Ground-state bootstrap of a soft mode with two components

On the whole of ℝ², with ħ = 1, H = ½(p_x² + p_y²) + V and
  V = −0.5(x² + y²) + 0.1(x² + y²)² + x²y² + 0.5(x + y) − 0.25xy.
Bound the ground energy E₀ on both sides.

Bounds, including derived ones, are rounded outwards (lower ones down, upper ones up). Widths, growth factors and percentages come from the printed numbers, and keep two significant digits.

Expanded, V = 0.1x⁴ + 1.2x²y² + 0.1y⁴ − 0.5x² − 0.25xy − 0.5y² + 0.5x + 0.5y. The ground state is invariant under (x, y) → (y, x). The partial derivatives of V are
  V_x = 0.4x³ + 2.4xy² − x − 0.25y + 0.5
  V_y = 2.4x²y + 0.4y³ − 0.25x − y + 0.5
Stationarity, ⟨[H, O]⟩ = 0, gives
  O = xp_x: ⟨p_x²⟩ = 0.4⟨x⁴⟩ + 2.4⟨x²y²⟩ − ⟨x²⟩ − 0.25⟨xy⟩ + 0.5⟨x⟩
  O = p_x: 0.4⟨x³⟩ + 2.4⟨xy²⟩ − ⟨x⟩ − 0.25⟨y⟩ + 0.5 = 0
So E₀ = ⟨ε⟩, with ε = 0.3x⁴ + 3.6x²y² + 0.3y⁴ − x² − 0.5xy − y² + 0.75x + 0.75y.

Every state has ⟨O†O⟩ ≥ 0, and the ground state also has ⟨O†[H, O]⟩ ≥ 0, as O cannot lower its energy. For O = ∂_x + W, with a polynomial W, these are ⟨P⟩ ≥ 0 and ⟨N⟩ ≥ 0, where
  P = xV_x + W² − W_x, N = ½V_xx − 2WV_x + 0.5|∇W|², and likewise in the other variables.

From below:
  O = ∂_x + 0.5 + 0.2x − 0.1y − 0.1x² − 0.7xy − 0.1y²: P₁ = 0.41x⁴ + 0.14x³y + 2.91x²y² + 0.14xy³ + 0.01y⁴ − 0.04x³ − 0.26x²y + 0.1xy² + 0.02y³ − 1.06x² − 0.99xy − 0.09y² + 0.9x + 0.6y + 0.05
  O = ∂_y + 0.5 − 0.1x + 0.2y − 0.1x² − 0.7xy − 0.1y²: P₂ = 0.01x⁴ + 0.14x³y + 2.91x²y² + 0.14xy³ + 0.41y⁴ + 0.02x³ + 0.1x²y − 0.26xy² − 0.04y³ − 0.09x² − 0.99xy − 1.06y² + 0.6x + 0.9y + 0.05
  ε − 0.5P₁ − 0.5P₂ = 0.09x⁴ − 0.14x³y + 0.69x²y² − 0.14xy³ + 0.09y⁴ + 0.01x³ + 0.08x²y + 0.08xy² + 0.01y³ − 0.425x² + 0.49xy − 0.425y² − 0.05
This equals −0.6 + vᵀGv, where the positive pivots of G's Gaussian elimination show that it is a sum of squares:
  v = (y², xy, x², y, x, 1), G = [0.09, −0.07, 0.0882, 0.005, 0.00273, −0.217; −0.07, 0.5136, −0.07, 0.03727, 0.0373, 0.241; 0.0882, −0.07, 0.09, 0.0027, 0.005, −0.217; 0.005, 0.03727, 0.0027, 0.009, 0.004, 0; 0.00273, 0.0373, 0.005, 0.004, 0.009, 0; −0.217, 0.241, −0.217, 0, 0, 0.55], pivots ≈ 0.090, 0.46, 0.0036, 0.0038, 0.0031, 0.0070
Hence E₀ ≥ −0.6.

From above:
  O = ∂_x + 2.1x − 0.1y: N₃ = −1.68x⁴ + 0.08x³y − 10.08x²y² + 0.48xy³ + 4.8x² + 0.85xy + 1.15y² − 2.1x + 0.1y + 1.71
  O = ∂_y − 0.1x + 2.1y: N₄ = 0.48x³y − 10.08x²y² + 0.08xy³ − 1.68y⁴ + 1.15x² + 0.85xy + 4.8y² + 0.1x − 2.1y + 1.71
  −ε − 0.2N₃ − 0.2N₄ + 0.1V_x + 0.1V_y = 0.036x⁴ − 0.112x³y + 0.432x²y² − 0.112xy³ + 0.036y⁴ + 0.04x³ + 0.24x²y + 0.24xy² + 0.04y³ − 0.19x² + 0.16xy − 0.19y² − 0.475x − 0.475y − 0.584
This equals −1.5 + vᵀGv:
  v = (y², xy, x², y, x, 1), G = [0.036, −0.056, 0.032, 0.02, 0.0267, −0.144; −0.056, 0.368, −0.056, 0.0933, 0.0933, −0.005; 0.032, −0.056, 0.036, 0.0267, 0.02, −0.144; 0.02, 0.0933, 0.0267, 0.098, 0.085, −0.2375; 0.0267, 0.0933, 0.02, 0.085, 0.098, −0.2375; −0.144, −0.005, −0.144, −0.2375, −0.2375, 0.916], pivots ≈ 0.036, 0.28, 0.0074, 0.013, 0.0033, 0.052
Hence E₀ ≤ 1.5.

Give weight 1 to x and y and weight 2 to each momentum. Both conditions, for all O up to a total weight, and stationarity, for products of two such O, form a semidefinite program in the moments. Its least and greatest ⟨H⟩ bound E₀, and its duals are checked exactly. The width between the bounds is relative to the zero-point energy, E₀ − min V ≈ 1.51.

constraints | free moments | lower | upper | width | seconds
⟨V⟩ with position moments only | 8 | −1.5381 | none | — | 0.02
weight 2, without ⟨O†[H, O]⟩ ≥ 0 | 7 | −0.52 | none | — | 0.02
weight 2 (8 operators) | 10 | −0.52 | 1.09 | 1.1 | 0.04
weight 3 (16 operators) | 20 | −0.053 | 0.18 | 0.15 | 0.06
weight 4 (30 operators) | 30 | −0.02924 | −0.013 | 0.011 | 0.2
weight 5 (50 operators) | 48 | −0.0288228 | −0.02871 | 7.5×10⁻⁵ | 0.6
weight 6 (80 operators) | 65 | −0.02881845 | −0.02881744 | 6.7×10⁻⁷ | 2
weight 7 (120 operators) | 93 | −0.02881838 | −0.02881836 | 1.3×10⁻⁸ | 11

Trial states give E₀ ≤ 0.14 (Hartree product) and E₀ ≤ −0.02881837 (44 oscillator states a variable). The bootstrap's upper bound passes the first at weight 4.

With constraints left out at weight 5, each bound's distance from the opposite end of the best interval, [−0.02881838, −0.02881837], grows by the factor in brackets:

restriction | lower | upper
momenta appear in no product | −0.046 (×3900) | 0.62 (×6000)
no product of two momenta | −0.02904 (×50) | −0.0227 (×56)
⟨O†O⟩ only without momenta | −0.02970 (×200) | −0.012 (×160)
⟨O†[H, O]⟩ ≥ 0 only to weight 4, stationarity kept | −0.02924 (×95) | −0.013 (×150)
⟨O†O⟩ only to weight 4 | −0.028893 (×17) | −0.0258 (×28)

The same constraints bound other means. The further columns are uncertified.

mean of | certified at weight 5 | a loose optimum at weight 2, without ⟨O†[H, O]⟩ ≥ 0 | Hartree product state
x | [−0.63382, −0.63370] | −0.12 | −0.51
x² | [0.91799, 0.91813] | 1.37 | 0.69
xy | [0.25219, 0.25229] | 0.096 | 0.26
x⁴ | [2.20110, 2.20163] | 3.78 | 1.18
p_x² | [0.62466, 0.62481] | 0.19 | 0.60

O = x − y − 0.09x² + 0.09y² − 0.04x³ + 0.13x²y − 0.13xy² + 0.04y³ has zero mean, ⟨O[H, O]⟩ ≤ 0.9581 and ⟨O²⟩ ≥ 1.3385, so E₁ − E₀ ≤ 0.716 (diagonalization gives 0.712). A Gaussian with variances 0.42 and 0.42, centred at (−0.51, −0.51), gives E₀ ≤ 0.146, above the best upper bound by 12% of the zero-point energy. The harmonic approximation min V + ½Σω, with min V ≈ −1.538 and ω ≈ 1.60, 2.60, gives 0.562, which is provably too high.